Bose–Hubbard model on the two-leg ladder at fixed chemical potential: moment bootstrap

Each site of the infinite two-leg ladder holds any number of bosons, n = b†b. A site has 2 leg bonds and 1 rung bond.
H = −Σ_leg (b_i†b_j + h.c.) − ½ Σ_rung (b_i†b_j + h.c.) + Σ n_i(n_i − 1) + ½ Σ n_i.
Bound e, the lowest energy per site over all particle numbers.

Bounds and proved ranges are rounded outwards (lower ends down, upper ends up). Gaps come from the rounded bounds.

For a first lower bound, dropping (b_i − b_j)†(b_i − b_j) ≥ 0 from every bond leaves n(n − 1) − 2n on each site. For n = 0, 1, 2, … this convex function starts 0, −2, −2, 0, so e ≥ −2.

Trial states give the upper bounds −1.2602 from a mean-field product with ⟨n⟩ = 1.21 and |⟨b⟩| = 1.06; −1.2944 from a product of clusters of 4 sites; −1.3031, −1.3284, −1.3321 and −1.3327 from matrix-product states of bond dimension 2, 4, 8 and 12.

The bootstrap works with the moments of a large periodic lattice's ground state, which stays a ground state when averaged over the space group, complex conjugation and the global phase. Let 1 be a neighbour of site 0 across a leg bond and 2 be a neighbour across a rung bond, and average over the choices. Then
e = ½⟨n⟩ + ⟨b†²b²⟩ − 2⟨b₀†b₁⟩ − ½⟨b₀†b₂⟩.
Minimizing this under constraints that the ground state obeys gives a lower bound. For any operators O, the matrix ⟨O†O′⟩ is positive (positivity), and ⟨[H, O]⟩ = 0 (stationarity). As no O can lower the energy, the matrix G(O, O′) = ½⟨O†[H, O′] + O′†[H, O]⟩ is positive too (stability). For example,
G(b, b) = −½⟨n⟩ − 2⟨b†²b²⟩ + 2⟨b₀†b₁⟩ + ½⟨b₀†b₂⟩
G(b†, b†) = 1/2 + (9/2)⟨n⟩ + 2⟨b†²b²⟩ − 2⟨b₀†b₁⟩ − ½⟨b₀†b₂⟩
G(n, n) = 2⟨b₀†b₁⟩ + ½⟨b₀†b₂⟩
G(b², b²) = −3⟨b†²b²⟩ − 4⟨b†³b³⟩ + 4⟨b₀†²b₀b₁⟩ + ⟨b₀†²b₀b₂⟩
G(b†b², b†b²) = −(5/2)⟨b†²b²⟩ − (13/2)⟨b†³b³⟩ − 2⟨b†⁴b⁴⟩ + 4⟨b₀†²b₀b₁⟩ + ⟨b₀†²b₀b₂⟩ + 2⟨b₀†³b₀²b₁⟩ + ½⟨b₀†³b₀²b₂⟩
G(b†², b†²) = 6 + 36⟨n⟩ + 27⟨b†²b²⟩ + 4⟨b†³b³⟩ − 8⟨b₀†b₁⟩ − 2⟨b₀†b₂⟩ − 4⟨b₀†²b₀b₁⟩ − ⟨b₀†²b₀b₂⟩
G(b, b†b²) = −(5/2)⟨b†²b²⟩ − 2⟨b†³b³⟩ + 2⟨b₀†²b₀b₁⟩ + ½⟨b₀†²b₀b₂⟩

The first rung is positivity for the operators 1, b₀², b₀³, and b, b† and n on site 0 and its 3 neighbours. Later rungs add stationarity and stability, which grow with the moments in use, and these groups of operators with their adjoints (not counting any that the first rung has):
hops (6 operators): b_i†b_j, n_j on bonds at site 0
far (48 operators): b within seven steps
two-step (14 operators): b_i†b_k for two-step paths that contain site 0
cubics (32 operators): b_i, n_i b_i, n_i b_j, b_i†b_j² on the hops' bonds
pairs (13 operators): b_i², b_i b_j there
quartics (19 operators): b_i†²b_i², b_i†²b_i b_j, n_i n_j there
integers: ⟨O†(n₀ − m)(n₀ − m − 1)O′⟩ is positive, for m = 0…3 and O of degree 2 or less
Each dual certificate is checked in interval arithmetic. Its residual is controlled by a priori bounds ⟨b†ᵏbᵏ⟩ ≤ 2.0, 2.5, 4.2, 7.8, … for k = 1, 2, …, which follow from G(bᵏ, bᵏ) ≥ 0.

Each row keeps the earlier constraints. Where there was a choice, the first column shows the gap that each candidate would leave, and the best was taken. Gaps to −1.3327 are relative to the size of the best trial state's hopping energy, which is 2.91.
gap if added | added | moments | largest matrix | e ≥ | gap | seconds (other candidates excluded)
– | first rung | 11 | 5 | −2.2501 | 32% | 0.02
– | stationarity and stability | 17 | 5 | −2.2501 | 32% | 0.02
hops 6.3%, far 32%, two-step 15%, cubics 8.6%, pairs 32%, quartics 26%, integers 23% | hops | 67 | 11 | −1.5166 | 6.3% | 0.04
far 6.3%, two-step 4.3%, cubics 4.2%, pairs 5.6%, quartics 4.1%, integers 6.3% | quartics | 157 | 30 | −1.4525 | 4.1% | 0.07
far 4.1%, two-step 2.3%, cubics 3.7%, pairs 4.1%, integers 4.0% | two-step | 262 | 44 | −1.3995 | 2.3% | 0.1
far 2.0%, cubics 2.1%, pairs 2.2%, integers 2.3% | far | 306 | 44 | −1.3896 | 2.0% | 0.3
cubics 1.1%, pairs 1.9%, integers 2.0% | cubics | 887 | 44 | −1.3653 | 1.1% | 3
pairs 1.1%, integers 1.1% | pairs | 887 | 44 | −1.3653 | 1.1% | 2
– | integers | 895 | 44 | −1.3650 | 1.1% | 3
The last rung has 133 stationarity equations. Its gap is 3.6% without stability, 2.1% without far, 1.9% without cubics, 1.9% without quartics, 1.8% without two-step, 1.6% without hops, 1.2% without stationarity and still 1.1% without integers or without pairs.

Some optimal moments of the first and last rungs follow. They are uncertified, and quantities at an optimum use their unrounded values. Extremizing a moment on the last rung, with the energy held below the best trial state's, proves a range for it. A dash marks a first-rung moment that isn't in e.
moment | first rung | last rung | proved range
⟨n⟩ | 1.50 | 1.24 | 1.17 to 1.33
⟨b†²b²⟩ | 0.75 | 0.95 | 0.82 to 1.09
⟨b₀†b₁⟩ | 1.50 | 1.18 | 1.09 to 1.25
⟨b₀†b₂⟩ | 1.50 | 1.15 | 1.04 to 1.24
⟨n₀n₁⟩ | – | 1.39 | 1.22 to 1.59
⟨b†³b³⟩ | – | 0.43 | 0.31 to 0.54
At the last optimum, G(b, b†b²)² ≤ G(b, b) G(b†b², b†b²) reads 0.464² ≤ 0.420 × 1.68. The density is strictly between 1 and 2, which excludes a Mott insulator of integer filling. Maximizing e under the same constraints, with no trial state, gives e ≤ −0.1150. In all, −1.3650 ≤ e ≤ −1.3327. Fitted to the last rung's moments, the operator A ≈ b₀ + 0.34n₀b₀ − 0.53 Σ_leg b_j − 0.21 Σ_rung b_j + 0.027n₀ Σ_leg b_j + 0.0044n₀ Σ_rung b_j − 0.057 Σ_leg n_j b_j − 0.016 Σ_rung n_j b_j has ⟨A†A⟩ = 0.0012 before rounding, against 1.2 for its first term alone, so its square is a nearly tight constraint.

With stationarity, stability, hops, quartics and two-step added, at other chemical potentials:
coefficient of Σ n | e ≥ | trial state's e | ⟨n⟩
3/2 | −0.416 | −0.368 | 0.47 to 0.84
1 | −0.839 | −0.781 | 0.73 to 1.12
0 | −2.095 | −2.018 | 1.23 to 1.66
−1/2 | −2.922 | −2.835 | 1.48 to 1.93